Critical couplings of the tail 1/r⁴ − 1/r⁸ outside a hard core in four dimensions, from Birman–Schwinger traces

In the continuum in four dimensions, H = −∇² − g v(r) (ħ = 1, mass ½), with v(r) = 1/r⁴ − 1/r⁸ outside a hard core at r = 1, where the wavefunction vanishes. Bound states with ℓ = 0 appear at couplings g₁ < g₂ < …. Bound the first two from the sums Tₙ = Σⱼ gⱼ⁻ⁿ, then repeat for ℓ = 1 and for ℓ = 2.

Bounds are rounded outwards (lower ones down, upper ones up). Percentages come from the printed numbers.

At zero energy the decaying radial function is f/r², with f″ − f′/r = −g v f and f(∞) = 1. It fits the core when the Jost function D(g) = f(1) vanishes. In f = Σ(−g)ⁿfₙ, with f₀ = 1, the step from v fₙ to fₙ₊₁ turns r^(−p) into r^(2−p)/((p − 2)p). With D = Σ(−g)ⁿdₙ:

v f₀ = 1/r⁴ − 1/r⁸
f₁ = 1/(8r²) − 1/(48r⁶)
d₁ = 1/8 − 1/48 = 5/48 ≈ 0.1041667
v f₁ = 1/(8r⁶) − 7/(48r¹⁰) + 1/(48r¹⁴)
f₂ = 1/(192r⁴) − 7/(3840r⁸) + 1/(8064r¹²)
d₂ = 1/192 − 7/3840 + 1/8064 = 283/80640 ≈ 0.003509425
v f₂ = 1/(192r⁸) − 9/(1280r¹²) + 157/(80640r¹⁶) − 1/(8064r²⁰)
f₃ = 1/(9216r⁶) − 3/(51200r¹⁰) + 157/(18063360r¹⁴) − 1/(2903040r¹⁸)
d₃ = 1/9216 − 3/51200 + 157/18063360 − 1/2903040 = 47357/812851200 ≈ 0.00005826036
d₄ ≈ 5.753351×10⁻⁷, d₅ ≈ 3.766240×10⁻⁹, d₆ ≈ 1.753940×10⁻¹¹

Decimals are shown rounded, and later steps use unrounded values. D is the determinant Π(1 − g/gⱼ) of a positive kernel, so T₁ = d₁, T₂ = d₁T₁ − 2d₂, and so on by Newton's identities:

T₂ = 25/2304 − 283/40320 = 103/26880 ≈ 0.003831845
T₃ = 103/258048 − 283/774144 + 47357/270950400 = 2091/10035200 ≈ 0.0002083665
T₄ ≈ 0.000021704849 − 0.000013447572 + 6.068787×10⁻⁶ − 2.301340×10⁻⁶ ≈ 0.00001202472
T₅ ≈ 7.034738×10⁻⁷, T₆ ≈ 4.130066×10⁻⁸

Positivity means Tₙ^(−1/n) < g₁ < Tₙ₋₁/Tₙ. By Bonferroni's inequalities, the first zero of D cut off at order n is a lower bound for odd n and an upper one for even n. A validated node count gives 17.010274 < g₁ < 17.010275, and brackets give each printed bound's relative error, from the middle of that interval.

n | Tₙ^(−1/n) | Tₙ₋₁/Tₙ | zero at order n
1 | 9.6 (44%) | none | 9.6 (44%)
2 | 16.15 (5.1%) | 27.2 (60%) | none
3 | 16.86 (0.88%) | 18.4 (8.2%) | 15.8 (7.1%)
4 | 16.981 (0.17%) | 17.33 (1.9%) | 17.22 (1.2%)
5 | 17.0039 (0.037%) | 17.094 (0.49%) | 16.994 (0.096%)
6 | 17.0088 (0.0087%) | 17.033 (0.13%) | 17.01122 (0.0056%)

Four traces also define a 2×2 Ritz problem, (T₁ − gT₂)(T₃ − gT₄) = (T₂ − gT₃)², or g² − 170.7152g + 2639.519 = 0. Its roots G₁ ≈ 17.1931 and G₂ ≈ 153.52 give g₁ ≤ 17.20, 1.7 times closer than T₃/T₄, and g₂ ≤ 153.6. Taking G₂⁻⁴ ≈ 1.80×10⁻⁹ out of T₄ raises that trace's bound from 16.98170 to g₁ ≥ 16.98233, which removes 2.2% of its error. Taking G₁⁻² ≈ 0.0033829 out of T₂ gives g₂ ≥ 47.1, which is 22% below the node count's g₂ ≈ 60.131.

For ℓ = 1, the divisor is (p − 2)(p + 2):
v f₀ = 1/r⁴ − 1/r⁸
f₁ = 1/(12r²) − 1/(60r⁶)
d₁ = 1/12 − 1/60 = 1/15 ≈ 0.06666667
v f₁ = 1/(12r⁶) − 1/(10r¹⁰) + 1/(60r¹⁴)
f₂ = 1/(384r⁴) − 1/(960r⁸) + 1/(11520r¹²)
d₂ = 1/384 − 1/960 + 1/11520 = 19/11520 ≈ 0.001649306
v f₂ = 1/(384r⁸) − 7/(1920r¹²) + 13/(11520r¹⁶) − 1/(11520r²⁰)
f₃ = 1/(23040r⁶) − 1/(38400r¹⁰) + 13/(2903040r¹⁴) − 1/(4561920r¹⁸)
d₃ = 1/23040 − 1/38400 + 13/2903040 − 1/4561920 = 863/39916800 ≈ 0.00002161997
d₄ ≈ 1.763368×10⁻⁷
T₂ = 1/225 − 19/5760 = 11/9600 ≈ 0.001145833
T₃ = 11/144000 − 19/172800 + 863/13305600 = 347/11088000 ≈ 0.00003129509
T₄ = 347/166320000 − 209/110592000 + 863/598752000 − 27029/38320128000 ≈ 9.324943×10⁻⁷
Then g² − 295.2557g + 8680.185 = 0, so 32.18 ≤ g₁ ≤ 33.12 and, from T₂, 65.4 ≤ g₂ ≤ 263.

For ℓ = 2, the divisor is (p − 2)(p + 4):
v f₀ = 1/r⁴ − 1/r⁸
f₁ = 1/(16r²) − 1/(72r⁶)
d₁ = 1/16 − 1/72 = 7/144 ≈ 0.04861111
v f₁ = 1/(16r⁶) − 11/(144r¹⁰) + 1/(72r¹⁴)
f₂ = 1/(640r⁴) − 11/(16128r⁸) + 1/(15552r¹²)
d₂ = 1/640 − 11/16128 + 1/15552 = 2057/2177280 ≈ 0.0009447568
v f₂ = 1/(640r⁸) − 181/(80640r¹²) + 325/(435456r¹⁶) − 1/(15552r²⁰)
f₃ = 1/(46080r⁶) − 181/(12902400r¹⁰) + 65/(24385536r¹⁴) − 1/(6718464r¹⁸)
d₃ = 1/46080 − 181/12902400 + 65/24385536 − 1/6718464 ≈ 0.00001018966
d₄ ≈ 7.056711×10⁻⁸
T₂ = 49/20736 − 2057/1088640 = 1031/2177280 ≈ 0.0004735266
T₃ = 1031/44789760 − 2057/44789760 + 670897/21946982400 ≈ 7.661964×10⁻⁶
T₄ ≈ 3.724566×10⁻⁷ − 4.473675×10⁻⁷ + 4.953308×10⁻⁷ − 2.822684×10⁻⁷ ≈ 1.381515×10⁻⁷
Then g² − 459.9562g + 22081.86 = 0, so 51.87 ≤ g₁ ≤ 54.5 and, from T₃, 87 ≤ g₂ ≤ 406.

In these two cases node counts give g₁ ≈ 32.335 and 52.363, and g₂ ≈ 88.504 and 121.58, so g₂/g₁ goes from 3.53 to 2.74 and 2.32. Bargmann's 1/T₁ now falls short of g₁ by 54% and 61%, and T₂^(−1/2) by 8.6% and 12%. These intervals don't order the second ℓ = 0 level and the first ℓ = 2 level, which the node count puts at g ≈ 60.131 and 52.363.